Proving the ground-state spin of a ligand-centred triangle of ions of spin 1/2, 1 and 1, with an extra electron as the hopping varies

The cluster has seven orbitals and 10 electrons, with model parameters in eV:
- ion A: orbital d₁ at ε = 1; U = 3
- ions B and C: orbitals d₁ and d₂ at ε = −1; U = 3, J = 0.5
- ligand L: orbitals x and y at ε = −6; U = 3, J = 0.6
Each atom has Σ εᵢnᵢ + U Σ nᵢ↑nᵢ↓, plus Kanamori's (U − 5J/2)nᵢnⱼ − 2J Sᵢ·Sⱼ + J(c†ᵢ↑c†ᵢ↓cⱼ↓cⱼ↑ + h.c.) for each pair of its orbitals. The hopping −t Σσ (c†ᵢσ cⱼσ + h.c.) has t = 1 for A(d₁)–L(x); t = −0.5 for B(d₁)–L(x) and C(d₁)–L(x); t = 0.87 for B(d₁)–L(y); t = −0.87 for C(d₁)–L(y).

Let H(λ) be this Hamiltonian with every hopping multiplied by λ. E(S) is the finite model's lowest energy with 10 electrons and total spin S. Which spin is lowest at each point of 0.6 ≤ λ ≤ 2.4?

Lower bounds are rounded down, intervals where the spin is proved are rounded inwards, and those that contain a crossing outwards. Percentages come from the printed intervals.

Values on a grid prove nothing in between, but each E is a minimum of functions linear in λ, and so is concave. It therefore lies above the chord through any two lower bounds, between their points, and below the straight line ⟨H(λ)⟩ of any one trial state, whose slope is that state's hopping energy per unit λ. The lower bounds below come from verified Cholesky factorizations (the numbers of multiplets are 196 for S = 0, 210 for S = 1 and 35 for S = 2; 0.4 s in all), and the lines from the lowest state at each point, rounded upwards.

λ | E(0) ≥ | line above E(0) | E(1) ≥ | line above E(1) | E(2) ≥ | line above E(2)
0.6 | −8.2447 | −7.759 − 0.8093λ | −8.2453 | −7.7568 − 0.8139λ | −8.2617 | −7.7561 − 0.8424λ
0.8 | −8.4325 | −7.5788 − 1.0668λ | −8.4348 | −7.5696 − 1.0813λ | −8.4535 | −7.5971 − 1.0704λ
1 | −8.6708 | −7.3564 − 1.3142λ | −8.6778 | −7.3291 − 1.3486λ | −8.6877 | −7.4214 − 1.2661λ
1.1 | −8.8082 | −7.2315 − 1.4332λ | −8.8193 | −7.1894 − 1.4817λ | −8.8187 | −7.3309 − 1.3524λ
1.2 | −8.9573 | −7.0988 − 1.5486λ | −8.9741 | −7.0377 − 1.6135λ | −8.9579 | −7.2399 − 1.4316λ
1.5 | −9.4712 | −6.6642 − 1.8713λ | −9.5155 | −6.5316 − 1.9892λ | −9.4187 | −6.972 − 1.631λ
1.8 | −10.0929 | −4.3797 − 3.1739λ | −10.1619 | −6.0069 − 2.3083λ | −9.9319 | −6.7213 − 1.7835λ
1.88 | −10.3499 | −4.2416 − 3.249λ | −10.3495 | −5.8725 − 2.3813λ | −10.0760 | −6.6582 − 1.8179λ
2.4 | −12.1459 | −3.4281 − 3.6323λ | −11.6899 | −5.1033 − 2.7443λ | −11.0698 | −6.2887 − 1.992λ

The lines above E(0) from λ = 1.88 and 2.4 meet at λ ≈ 2.12236, at a height of −11.1371. The nearest rival chord, under E(1), is at −10.9742 there and clears both ends too, so S = 0 on that whole interval. Between λ = 0.8 and 0.6, the chord under E(1) minus the line −7.5971 − 1.0704λ above E(2) goes from 0.01862 to −0.00596, which gives S = 2 from 0.8 down to 0.649. Between λ = 1.8 and 1.88, the chord under E(0) minus the line −6.0069 − 2.3083λ above E(1) goes from 0.06894 to −0.003396, which gives S = 1 from 1.8 up to 1.876. Between λ = 2.4 and 1.88, the chord under E(1) minus the line −3.4281 − 3.6323λ above E(0) goes from 0.45572 to −0.092676, which gives S = 0 from 2.4 down to 1.968. The points were chosen one at a time, each near the middle of a long stretch that was still open. Using every interval's chords and the lines from its two ends, they decide this much:

point added | proved | share of the range left open
0.6 and 2.4 | S = 2 on (0.6, 0.61); S = 0 on (2.14, 2.4) | 85%
1 | S = 2 on (0.6, 0.66) and (0.95, 1.01); S = 0 on (2.1, 2.4) | 77%
1.5 | S = 2 on (0.6, 0.66) and (0.95, 1.02); S = 1 on (1.39, 1.54); S = 0 on (2.03, 2.4) | 64%
1.8 | S = 2 on (0.6, 0.66) and (0.95, 1.02); S = 1 on (1.39, 1.86); S = 0 on (1.92, 2.4) | 40%
1.2 | S = 2 on (0.6, 0.66) and (0.95, 1.04); S = 1 on (1.14, 1.86); S = 0 on (1.92, 2.4) | 25%
0.8 | S = 2 on (0.6, 1.04); S = 1 on (1.14, 1.86); S = 0 on (1.92, 2.4) | 8.9%
1.1 | S = 2 on (0.6, 1.087); S = 1 on (1.097, 1.861); S = 0 on (1.911, 2.4) | 3.3%
1.88 | S = 2 on (0.6, 1.087); S = 1 on (1.097, 1.879); S = 0 on (1.88, 2.4) | 0.61%

The quintet and the triplet cross somewhere in 1.087 ≤ λ ≤ 1.097. At λ = 1.1 their lines' slopes are −1.3524 and −1.4817, so raising λ favours the triplet. The triplet and the singlet cross somewhere in 1.879 ≤ λ ≤ 1.880. At λ = 1.88 their lines' slopes are −2.3813 and −3.249, so raising λ favours the singlet.